Sums of squares for a spin-½ chain with XIX, YXY and XZ terms

Each site n ∈ ℤ has a spin ½, with Pauli matrices Xₙ, Yₙ, Zₙ, and

H = Σₙ [XₙXₙ₊₂ + 0.25 YₙXₙ₊₁Yₙ₊₂ + XₙZₙ₊₁].

Bound the ground-state energy per site, e, by writing H as a constant plus squares.

Bounds are rounded outwards (lower ones down, upper ones up). Gaps come from the printed numbers.

Term by term, e ≥ −2.25. Anticommuting terms do better: (X₁X₃ + X₂Z₃ + 0.25Y₃X₄Y₅)² = 2.0625, so e ≥ −√2.0625 ≥ −1.437.

A square A†A has a nonnegative mean, and a Pauli string's lies in [−1, 1]. Write ≃ for equality once summed over translates.
A = 1 − 6X₂ − 12Z₃ − 12iX₁Y₃ − Y₁Y₃ + 5Y₁X₂Y₃ has A†A = 351 + 24Z₁ − 22X₂ − 24Z₃ − 120Z₁X₂ + 144X₂Z₃ + 288X₁X₃ − 62Y₁Y₃ + 22Y₁X₂Y₃ ≃ 351 − 22X₁ + 144X₁Z₂ − 120Z₁X₂ + 288X₁X₃ − 62Y₁Y₃ + 22Y₁X₂Y₃.
B = 7 + 4X₂Z₃ + 2X₃Z₄ + Y₁Y₃ + 4X₃X₅ + 2Y₁X₂Y₃ has B†B = 90 + 4X₂ + 56X₂Z₃ + 28X₃Z₄ + 16Z₄X₅ + 14Y₁Y₃ + 56X₃X₅ + 28Y₁X₂Y₃ ≃ 90 + 4X₁ + 84X₁Z₂ + 16Z₁X₂ + 56X₁X₃ + 14Y₁Y₃ + 28Y₁X₂Y₃.
C = 1 + 2X₁Z₂ − Y₁Y₂ + Y₂Y₃ + 2Z₂X₃ + X₁X₃ has C†C = 12 + 8X₁Z₂ − 2Y₁Y₂ − 4Z₁X₂ + 4X₂Z₃ + 2Y₂Y₃ + 8Z₂X₃ + 10X₁X₃ − 2Y₁Y₃ ≃ 12 + 12X₁Z₂ + 4Z₁X₂ + 10X₁X₃ − 2Y₁Y₃.
The summand of H is then ≃ 0.00143 A†A + 0.0078 B†B + 0.0116 C†C − 1.34313 + 0.00026 X₁ − 0.00032 X₁Z₂ + 0.0004 Z₁X₂ + 0.03536 X₁X₃ + 0.00266 Y₁Y₃ + 0.00014 Y₁X₂Y₃, so e ≥ −1.38227, after subtracting the sizes of the leftover strings.

Matrix-product states of bond dimension χ give e ≤ −1.236 (χ = 2) and −1.247 (χ = 4 to 32). From its unrounded means, the best has ⟨A†A⟩ = 14, ⟨B†B⟩ = 11.97 and ⟨C†C⟩ = 0.82. With their weights these contribute 0.020 + 0.093 + 0.010 = 0.123 to its excess of about 0.135 over −1.38227, and the leftover strings the rest. The best product state found has −1.2071, which puts the correlation energy at about 0.0399. Gaps to −1.247 below are fractions of that.

A semidefinite program finds the best squares built from all strings, of limited length, in a window of sites, with leftover terms of H bounded by their size:

most factors | most sites spanned | window | strings | e ≥ | gap | time
1 | 1 | 4 | 13 | −2.25 | 25× | 0.01 s
1 | 1 | 12 | 37 | −2.25 | 25× | 0.02 s
2 | 2 | 4 | 40 | −1.389 | 356% | 0.02 s
2 | 2 | 10 | 112 | −1.337 | 226% | 0.2 s
2 | 3 | 6 | 100 | −1.304 | 143% | 0.2 s
3 | 3 | 4 | 112 | −1.369 | 306% | 0.2 s
3 | 3 | 6 | 208 | −1.292 | 113% | 2 s
2 | 3 | 10 | 184 | −1.289 | 105% | 2 s

So −1.289 ≤ e ≤ −1.247. The lower bound comes from the row (2, 3, 10), by a separate certificate that is not printed. The row (2, 3, 6) falls from −1.304 to −1.315 when the squares may not use Yₙ anywhere, −1.314 without Xₙ, −1.311 without XₙXₙ₊₁, −1.309 without XₙZₙ₊₂, −1.309 without XₙYₙ₊₁, −1.306 without XₙZₙ₊₁, −1.306 without Zₙ and −1.306 without the identity. Other strings, which it uses no more than these, were not tested.

uncertified mean | best row's optimum | trial state
XₙXₙ₊₂ | −0.757 | −0.784
YₙXₙ₊₁Yₙ₊₂ | −0.186 | −0.103
XₙZₙ₊₁ | −0.486 | −0.438
Xₙ | −0.007 | −0.004
ZₙXₙ₊₁ | 0.458 | 0.432
YₙYₙ₊₂ | −0.168 | −0.096